Necessary and sufficient conditions for the well e^(−r⁴) to bind in two dimensions

In the continuum in two dimensions, H = −∇² − g v(r) (ħ = 1, mass ½), with v(r) = e^(−r⁴). For angular momenta m = 1, 2, 3, 4, 5, 6 and 10, bound the coupling at which the first bound state appears.

Bounds and their coefficients are rounded outwards (lower bounds down, sufficient couplings up). The table of lower bounds and the errors come from the printed numbers.

With t = ln r and λ = m, a sector binds exactly when some w(t), which stands for the radial function, has ∫(w′² + λ²w²) dt < g∫q w² dt, where q = r²v. Hölder's inequality and the sharp Sobolev inequality on the line then require g^p I(p) ≥ C(2λ)^(2p−1), with I(p) = ∫q^p dt and C = p^p Γ(p)²/((p − 1)^(p−1) Γ(2p)) (Glaser–Martin–Grosse–Thirring). p = 1 is Bargmann's condition.

I(1) = ∫ r e^(−r⁴) dr = √π/4 ≈ 0.443113, so g ≥ 4.5135λ
I(5/4) = ∫ r^(3/2) e^(−5r⁴/4) dr ≈ 0.311945, so g ≥ 6.5478λ^(6/5)
I(3/2) = ∫ r²e^(−3r⁴/2) dr ≈ 0.226024, so g ≥ 6.8824λ^(4/3)
I(2) = ∫ r³e^(−2r⁴) dr = 1/8 = 0.125, so g ≥ 6.5319λ^(3/2)
I(3) = ∫ r⁵e^(−3r⁴) dr = √3 √π/72 ≈ 0.0426386, so g ≥ 5.5272λ^(5/3)
I(4) = ∫ r⁷e^(−4r⁴) dr = 1/64 = 0.015625, so g ≥ 4.8532λ^(7/4)
I(6) = ∫ r¹¹e^(−6r⁴) dr = 1/432 ≈ 0.00231481, so g ≥ 4.1021λ^(11/6)
p → ∞ is Hardy's bound. q peaks at r ≈ 0.841, where dq/dr = (2r − 4r⁵)e^(−r⁴) vanishes, and q ≤ 0.42889 gives g ≥ 2.3316λ².

The resulting lower bounds on g are:
m | p = 1 | 5/4 | 3/2 | 2 | 3 | 4 | 6 | ∞
1 | 4.51 | 6.54 | 6.88 | 6.53 | 5.52 | 4.85 | 4.10 | 2.33
2 | 9.02 | 15.0 | 17.3 | 18.47 | 17.5 | 16.3 | 14.6 | 9.32
3 | 13.5 | 24.4 | 29.7 | 33.9 | 34.49 | 33.1 | 30.7 | 20.9
4 | 18.0 | 34.5 | 43.7 | 52.2 | 55.71 | 54.9 | 52.0 | 37.3
5 | 22.5 | 45.1 | 58.8 | 73.0 | 80.8 | 81.13 | 78.4 | 58.2
6 | 27.0 | 56.2 | 75.0 | 95.9 | 109.5 | 111.63 | 109.5 | 83.9
10 | 45.1 | 103 | 148 | 206 | 256 | 272.9 | 279.47 | 233

Any trial w gives a sufficient coupling, the left side's integral over the right's. Calogero's has a kink at r = R, and the Sobolev optimizers are smooth.
m = 1: min(r/R, R/r) with R = 0.75 gives 2/0.24241, or 8.26. √sech(2 ln(r/0.71)) gives (3π/4)/0.335239, or 7.029.
m = 2: min(r/R, R/r)² with R = 0.78 gives 4/0.16389, or 24.5. sech(2 ln(r/0.74)) gives (16/3)/0.283223, or 18.831.
m = 3: min(r/R, R/r)³ with R = 0.8 gives 6/0.12241, or 49.1. sech²(3 ln(r/0.75)/2) gives (48/5)/0.269993, or 35.56.
m = 4: min(r/R, R/r)⁴ with R = 0.81 gives 8/0.097037, or 82.5. sech²(2 ln(r/0.77)) gives (64/5)/0.226936, or 56.41.
m = 5: min(r/R, R/r)⁵ with R = 0.82 gives 10/0.080069, or 124.9. sech²(5 ln(r/0.79)/2) gives 16/0.194162, or 82.41.
m = 6: min(r/R, R/r)⁶ with R = 0.82 gives 12/0.067987, or 177. sech³(2 ln(r/0.79)) gives (768/35)/0.194964, or 112.55.
m = 10: min(r/R, R/r)¹⁰ with R = 0.83 gives 20/0.042065, or 476. sech⁵(2 ln(r/0.81)) gives (10240/231)/0.157943, or 280.67.

A validated node count gives the true thresholds, and relative errors are measured from the middle of its interval. The table has them for the better upper bound and for the best finite p above. Its last columns share out the latter's loss, unless that is negligible, between the two inequalities, in the true state (uncertified).
m | between | upper bound's error | p | its error | Hölder's share | Sobolev's
1 | 7.0040 and 7.0041 | 0.36% | 3/2 | 1.8% | 84% | 16%
2 | 18.7617 and 18.7618 | 0.37% | 2 | 1.6% | 81% | 19%
3 | 35.176 and 35.177 | 1.1% | 3 | 2.0% | 69% | 31%
4 | 56.236 and 56.237 | 0.31% | 3 | 0.94% | 77% | 23%
5 | 81.943 and 81.944 | 0.57% | 4 | 0.99% | 67% | 33%
6 | 112.299 and 112.300 | 0.22% | 4 | 0.60% | 74% | 26%
10 | 280.281 and 280.282 | 0.14% | 6 | 0.29% | 71% | 29%